The transverse-field Ising model on a tube of 5 stacked triangles, at Γ = 1

With Pauli matrices on 15 sites, H = C − Γ Σ Xᵢ and C = Σ J ZᵢZⱼ over 27 bonds:
J = −1 on 1–2, 1–3, 1–4, 2–3, 2–5, 3–6, 4–5, 4–6, 4–7, 5–6, 5–8, 6–9, 7–8, 7–9, 7–10, 8–9, 8–11, 9–12, 10–11, 10–12, 10–13, 11–12, 11–14, 12–15, 13–14, 13–15, 14–15
Bound the lowest energy E₀.

Bounds are rounded outwards (lower ones down, upper ones up), and the values g(b) are rounded down before they are summed. Errors come from the printed bounds.

C is least, −27, in 2 configurations, such as all up. So −27 − 15×1 = −42 ≤ E₀ ≤ −27. Give each site half of its bonds' energy, of size at most ½Σ|J|. Xᵢ anticommutes with that, so E₀ ≥ −6×√(1² + 1.5²) − 9×√(1² + 2²) ≥ −30.942.

No off-diagonal element is positive, so E₀ ≥ min Hψ/ψ over configurations, for any ψ > 0 (Barta). Take ψ = r^(C/2) with r = 0.637. If flipping site i raises C by 2bᵢ, then Hψ/ψ = Σ g(bᵢ) with g(b) = −b/2 − 0.637ᵇ, which is at least −2.165 at b = 4, −1.759 at 3, −1.406 at 2, −1.137 at 1, −1 at 0, −1.07 at −1, −1.465 at −2, −2.369 at −3, −4.074 at −4. The worst configuration at 8 of the 21 values of C:
C | configurations | down spins of the worst | Hψ/ψ
−27 | 2 | {} | 9g(4) + 6g(3) ≥ −30.039
−21 | 20 | {1} | 8g(4) + 3g(3) + g(2) + 2g(1) + g(−3) ≥ −28.646
−19 | 30 | {4} | 5g(4) + 5g(3) + 3g(2) + g(1) + g(−4) ≥ −29.049
−9 | 992 | {1,2,3,5,6,7} | 2g(4) + 5g(3) + g(2) + g(1) + 4g(0) + 2g(−4) ≥ −27.816
−3 | 4298 | {4,8,10} | 4g(3) + 3g(2) + 2g(1) + 2g(0) + g(−2) + 3g(−4) ≥ −29.215
5 | 3228 | {2,3,4,8,10} | 2g(3) + 2g(2) + g(1) + 2g(0) + 2g(−1) + 2g(−2) + g(−3) + 3g(−4) ≥ −29.128
9 | 1098 | {1,5,7,11,13} | 3g(2) + 2g(1) + 2g(−1) + 3g(−2) + 2g(−3) + 3g(−4) ≥ −29.987
17 | 6 | {1,5,6,7,11,12,13} | 4g(−1) + 6g(−2) + 2g(−3) + 3g(−4) ≥ −30.03
The other 13 values of C give at least −29.632, so Barta's bound is E₀ ≥ −30.039.

The eigenvector certifies −29.14257 ≤ E₀ ≤ −29.14256. It has mean X ≈ 0.29, and weight ≈ 0.72 on the 2 minima of C. Optimized Barta and Rayleigh bounds, with sizes counted after symmetry, and errors from that upper end relative to the 2.14256 that it gains below −27:
  log ψ ∝ C (1 parameter): −30.033 (42%) and −28.435 (33%)
  a weight per bond (5 parameters, 0.1 s): −29.692 (26%) and −28.587 (26%)
  + ZᵢZⱼ at distance 2 (9 parameters): −29.358 (10%) and −28.997 (6.8%)
  + all ZᵢZⱼ (15 parameters): −29.297 (7.2%) and −29.089 (2.5%)
  + any function of each bᵢ (20 parameters, 0.2 s): −29.175 (1.5%) and −29.127 (0.73%)
Minimizing ⟨H⟩ subject only to ⟨O†O⟩ ≥ 0 needs no enumeration. It gives −29.431 (13%; 48 moments) with O spanned by 1 and single Paulis, −29.431 (13%; 121 moments) with bond ZZ too and −29.154 (0.53%; 834 moments, 1 s) with all bond strings.

The two simple lower bounds at other fields, each retuned:
Γ | anticommutation ≥ | r | Barta ≥ | E₀ ≤
0.25 | −27.27 | 0.431 | −27.20 | −27.13
3 | −52.58 | 0.8396 | −51.08 | −47.85
10 | −152.46 | 0.95 | −151.75 | −150.70